Order of two Bloch levels at S in an orthorhombic lattice with space group Pbcn

A particle in the infinite continuum has H = −∇² + V, with

V = −2.5 C₁ + 3 C₂ + 1.5 C₃
C₁ = cos x cos y
C₂ = cos x sin y sin z
C₃ = sin x sin 2y cos z

The coordinates are the phases bᵢ·r of the cell's reciprocal basis, so ∇² = ∂x² + 1.5∂y² + 0.5∂z², with energies in units of ħ²b₁²/2m. Reciprocal vectors G = (h, j, l) have integer entries, and |G|² = h² + 1.5j² + 0.5l².

At Bloch vector k = (1/2, 1/2, 0), sector A is odd under (x, y, z) → (x, −y, z + π) and (−x, y, −z + π). Sector B is even under (x, −y, z + π), and odd under (−x, −y, −z). Bound their lowest levels, E_A and E_B, and Δ = E_B − E_A.

Bounds are rounded outwards (lower ones down, upper ones up), and each term in a sum's upper bound is rounded up. Percentages, and bounds on Δ for this V, come from the printed numbers.

Term by term V ≥ −(2.5×1 + 3×1 + 1.5×1) = −7, and subdividing the cell proves V ≥ v = −3.91.

Sector A has symmetrized waves of kinetic energy 0.625, 1.125, 1.125, …, of which 16 are needed.

function | kinetic energy t | mean square
f₁ = sin(x/2) sin(y/2) | 0.625 | 1/4
f₂ = cos(x/2 + z) cos(y/2) | 1.125 | 1/4
f₃ = cos(x/2 − z) cos(y/2) | 1.125 | 1/4
f₄ = sin(3x/2) sin(y/2) | 2.625 | 1/4
f₅ = cos(3x/2 + z) cos(y/2) | 3.125 | 1/4
f₆ = cos(3x/2 − z) cos(y/2) | 3.125 | 1/4
f₇ = sin(x/2) sin(3y/2) | 3.625 | 1/4
f₈ = cos(x/2 + z) cos(3y/2) | 4.125 | 1/4
f₉ = cos(x/2 − z) cos(3y/2) | 4.125 | 1/4
f₁₀ = sin(3x/2) sin(3y/2) | 5.625 | 1/4
f₁₁ = cos(3x/2 + z) cos(3y/2) | 6.125 | 1/4
f₁₂ = cos(3x/2 − z) cos(3y/2) | 6.125 | 1/4
f₁₃ = cos(x/2 + z) cos(5y/2) | 10.125 | 1/4
f₁₄ = cos(x/2 − z) cos(5y/2) | 10.125 | 1/4
f₁₅ = cos(3x/2 + z) cos(5y/2) | 12.125 | 1/4
f₁₆ = cos(3x/2 − z) cos(5y/2) | 12.125 | 1/4

C₁f₁ = (1/4) f₁ − (1/4) f₄ − (1/4) f₇ + (1/4) f₁₀
C₂f₁ = (1/8) f₂ − (1/8) f₃ − (1/8) f₅ + (1/8) f₆ − (1/8) f₈ + (1/8) f₉ + (1/8) f₁₁ − (1/8) f₁₂
C₃f₁ = (1/8) f₈ + (1/8) f₉ − (1/8) f₁₁ − (1/8) f₁₂ − (1/8) f₁₃ − (1/8) f₁₄ + (1/8) f₁₅ + (1/8) f₁₆
Vf₁ = −0.625 f₁ + 0.375 f₂ − 0.375 f₃ + 0.625 f₄ − 0.375 f₅ + 0.375 f₆ + 0.625 f₇ − 0.1875 f₈ + 0.5625 f₉ − 0.625 f₁₀ + 0.1875 f₁₁ − 0.5625 f₁₂ − 0.1875 f₁₃ − 0.1875 f₁₄ + 0.1875 f₁₅ + 0.1875 f₁₆

So f₁ has energy θ = 0.625 − 0.625 = 0, and squared couplings (after normalization) w₂ = 0.375² = 0.140625, w₃ = 0.375² = 0.140625, w₄ = 0.625² = 0.390625, w₅ = 0.375² = 0.140625, w₆ = 0.375² = 0.140625, w₇ = 0.625² = 0.390625, w₈ = 0.1875² = 9/256, w₉ = 0.5625² = 81/256, w₁₀ = 0.625² = 0.390625, w₁₁ = 0.1875² = 9/256, w₁₂ = 0.5625² = 81/256, w₁₃ = 0.1875² = 9/256, w₁₄ = 0.1875² = 9/256, w₁₅ = 0.1875² = 9/256 and w₁₆ = 0.1875² = 9/256. W = V − v is nonnegative with mean 3.285 in f₁, so Cauchy–Schwarz gives W ≥ |Wf₁⟩⟨Wf₁|/⟨f₁, Wf₁⟩ (Aronszajn). This rank-one term lifts the lowest level of −∇² + v from −3.285 to at least E, for any E between that and the next level, −2.785, at which Σ w/(t + v − E) ≤ 3.285²/(E + 3.285) − 3.285. At E = −2.81 the left side is 0.28125/0.025 + 0.390625/1.525 + 0.28125/2.025 + 0.390625/2.525 + 0.3515625/3.025 + 0.390625/4.525 + 0.3515625/5.025 + 0.0703125/9.025 + 0.0703125/11.025 ≤ 11.250 + 0.257 + 0.139 + 0.155 + 0.117 + 0.087 + 0.070 + 0.008 + 0.007 = 12.090 and the right is at least 19.433, so E_A ≥ −2.81. V averages 0 in f₂, so f₁ + u f₂ has energy (0.75 u + 1.125 u²)/(1 + u²), and u = −0.3 gives E_A ≤ −0.11.

Sector B starts at t = 0.625, 1.125, 1.125, …, of which 16 are needed.

function | t | mean square
g₁ = sin(x/2) cos(y/2) | 0.625 | 1/4
g₂ = cos(x/2 + z) sin(y/2) | 1.125 | 1/4
g₃ = cos(x/2 − z) sin(y/2) | 1.125 | 1/4
g₄ = sin(3x/2) cos(y/2) | 2.625 | 1/4
g₅ = cos(3x/2 + z) sin(y/2) | 3.125 | 1/4
g₆ = cos(3x/2 − z) sin(y/2) | 3.125 | 1/4
g₇ = sin(x/2) cos(3y/2) | 3.625 | 1/4
g₈ = cos(x/2 + z) sin(3y/2) | 4.125 | 1/4
g₉ = cos(x/2 − z) sin(3y/2) | 4.125 | 1/4
g₁₀ = sin(3x/2) cos(3y/2) | 5.625 | 1/4
g₁₁ = cos(3x/2 + z) sin(3y/2) | 6.125 | 1/4
g₁₂ = cos(3x/2 − z) sin(3y/2) | 6.125 | 1/4
g₁₃ = cos(x/2 + z) sin(5y/2) | 10.125 | 1/4
g₁₄ = cos(x/2 − z) sin(5y/2) | 10.125 | 1/4
g₁₅ = cos(3x/2 + z) sin(5y/2) | 12.125 | 1/4
g₁₆ = cos(3x/2 − z) sin(5y/2) | 12.125 | 1/4

C₁g₁ = −(1/4) g₁ + (1/4) g₄ − (1/4) g₇ + (1/4) g₁₀
C₂g₁ = (1/8) g₂ − (1/8) g₃ − (1/8) g₅ + (1/8) g₆ + (1/8) g₈ − (1/8) g₉ − (1/8) g₁₁ + (1/8) g₁₂
C₃g₁ = (1/8) g₈ + (1/8) g₉ − (1/8) g₁₁ − (1/8) g₁₂ + (1/8) g₁₃ + (1/8) g₁₄ − (1/8) g₁₅ − (1/8) g₁₆
Vg₁ = 0.625 g₁ + 0.375 g₂ − 0.375 g₃ − 0.625 g₄ − 0.375 g₅ + 0.375 g₆ + 0.625 g₇ + 0.5625 g₈ − 0.1875 g₉ − 0.625 g₁₀ − 0.5625 g₁₁ + 0.1875 g₁₂ + 0.1875 g₁₃ + 0.1875 g₁₄ − 0.1875 g₁₅ − 0.1875 g₁₆

Here θ = 0.625 + 0.625 = 1.25, and w₂ = 0.375² = 0.140625, w₃ = 0.375² = 0.140625, w₄ = 0.625² = 0.390625, w₅ = 0.375² = 0.140625, w₆ = 0.375² = 0.140625, w₇ = 0.625² = 0.390625, w₈ = 0.5625² = 81/256, w₉ = 0.1875² = 9/256, w₁₀ = 0.625² = 0.390625, w₁₁ = 0.5625² = 81/256, w₁₂ = 0.1875² = 9/256, w₁₃ = 0.1875² = 9/256, w₁₄ = 0.1875² = 9/256, w₁₅ = 0.1875² = 9/256 and w₁₆ = 0.1875² = 9/256. Now W has mean 4.535, and E = −2.8 lies between −3.285 and −2.785. The sum is 0.28125/0.015 + 0.390625/1.515 + 0.28125/2.015 + 0.390625/2.515 + 0.3515625/3.015 + 0.390625/4.515 + 0.3515625/5.015 + 0.0703125/9.015 + 0.0703125/11.015 ≤ 18.750 + 0.258 + 0.140 + 0.156 + 0.117 + 0.087 + 0.071 + 0.008 + 0.007 = 19.594, against 4.535²/0.485 − 4.535 ≥ 37.869, so E_B ≥ −2.8. V averages 0 in g₂, so g₁ + u g₂ has energy (1.25 + 0.75 u + 1.125 u²)/(1 + u²), and u = −1.2 gives E_B ≤ 0.81.

So far −2.69 ≤ Δ ≤ 3.62, which leaves the order open. Now let P project on a sector's n functions of least kinetic energy, listed above or not. Ritz's upper bound ignores the rest. Schur's lower bound keeps the couplings to them, but lowers V to −3.91 among them. Aronszajn's lowers W = V + 3.91 ≥ 0 to WP(PWP)⁻¹PW, and also bounds the second level, which Temple's inequality needs.

sector | n | Ritz (upper) | Schur | Aronszajn | Temple | (upper − best lower)/splitting | time
A | 1 | 0.00 | −2.92 | −2.81 | no bound | 1088% | 5 ms
A | 3 | −0.14 | −1.87 | −1.59 | no bound | 562% | 5 ms
A | 8 | −0.37 | −1.43 | −1.17 | no bound | 310% | 6 ms
A | 18 | −0.65 | −0.88 | −0.85 | −2.24 | 77% | 7 ms
A | 41 | −0.758 | −0.775 | −0.774 | −0.973 | 6.2% | 13 ms
A | 93 | −0.76945 | −0.77004 | −0.77002 | −0.78414 | 0.22% | 48 ms
A | 213 | −0.7699310 | −0.7699383 | −0.7699382 | −0.7702466 | 0.0028% | 0.1 s
B | 1 | 1.25 | −2.88 | −2.80 | no bound | 1568% | 5 ms
B | 3 | 0.23 | −1.71 | −1.42 | no bound | 639% | 5 ms
B | 8 | −0.04 | −1.37 | −1.03 | no bound | 383% | 6 ms
B | 18 | −0.42 | −0.58 | −0.56 | −1.07 | 54% | 8 ms
B | 41 | −0.497 | −0.517 | −0.516 | −0.638 | 7.4% | 12 ms
B | 93 | −0.51115 | −0.51183 | −0.51181 | −0.52041 | 0.26% | 31 ms
B | 213 | −0.5117081 | −0.5117140 | −0.5117139 | −0.5118523 | 0.0022% | 0.1 s

Hence 0.2582171 ≤ Δ ≤ 0.2582301, and A is lower. Among all the levels at this k (uncertified), E_A is shared by bands 1 and 2 and E_B is shared by bands 3 and 4.

First-order perturbation theory gives Δ = 1.25. Second order gives 0 − 0.28125/0.5 − 0.390625/2 − 0.28125/2.5 − 0.390625/3 − 0.3515625/3.5 − 0.390625/5 − 0.3515625/5.5 − 0.0703125/9.5 − 0.0703125/11.5 ≈ −1.2565 for A, which is provably too low, by about 188% of |Δ|. For B it gives 1.25 − 0.28125/0.5 − 0.390625/2 − 0.28125/2.5 − 0.390625/3 − 0.3515625/3.5 − 0.390625/5 − 0.3515625/5.5 − 0.0703125/9.5 − 0.0703125/11.5 ≈ −0.0065, which is provably too high, by about 196% of |Δ|.

With λV in place of V, second order predicts Δ ≈ 1.25 λ.

λ | predicted | certified Δ
−1 | −1.25 | [−0.259, −0.258]
0.25 | 0.313 | [0.261, 0.262]
0.5 | 0.625 | [0.317, 0.318]
1 | 1.25 | [0.258, 0.259]
2 | 2.50 | [0.132, 0.133]
4 | 5.00 | [0.0308, 0.0399]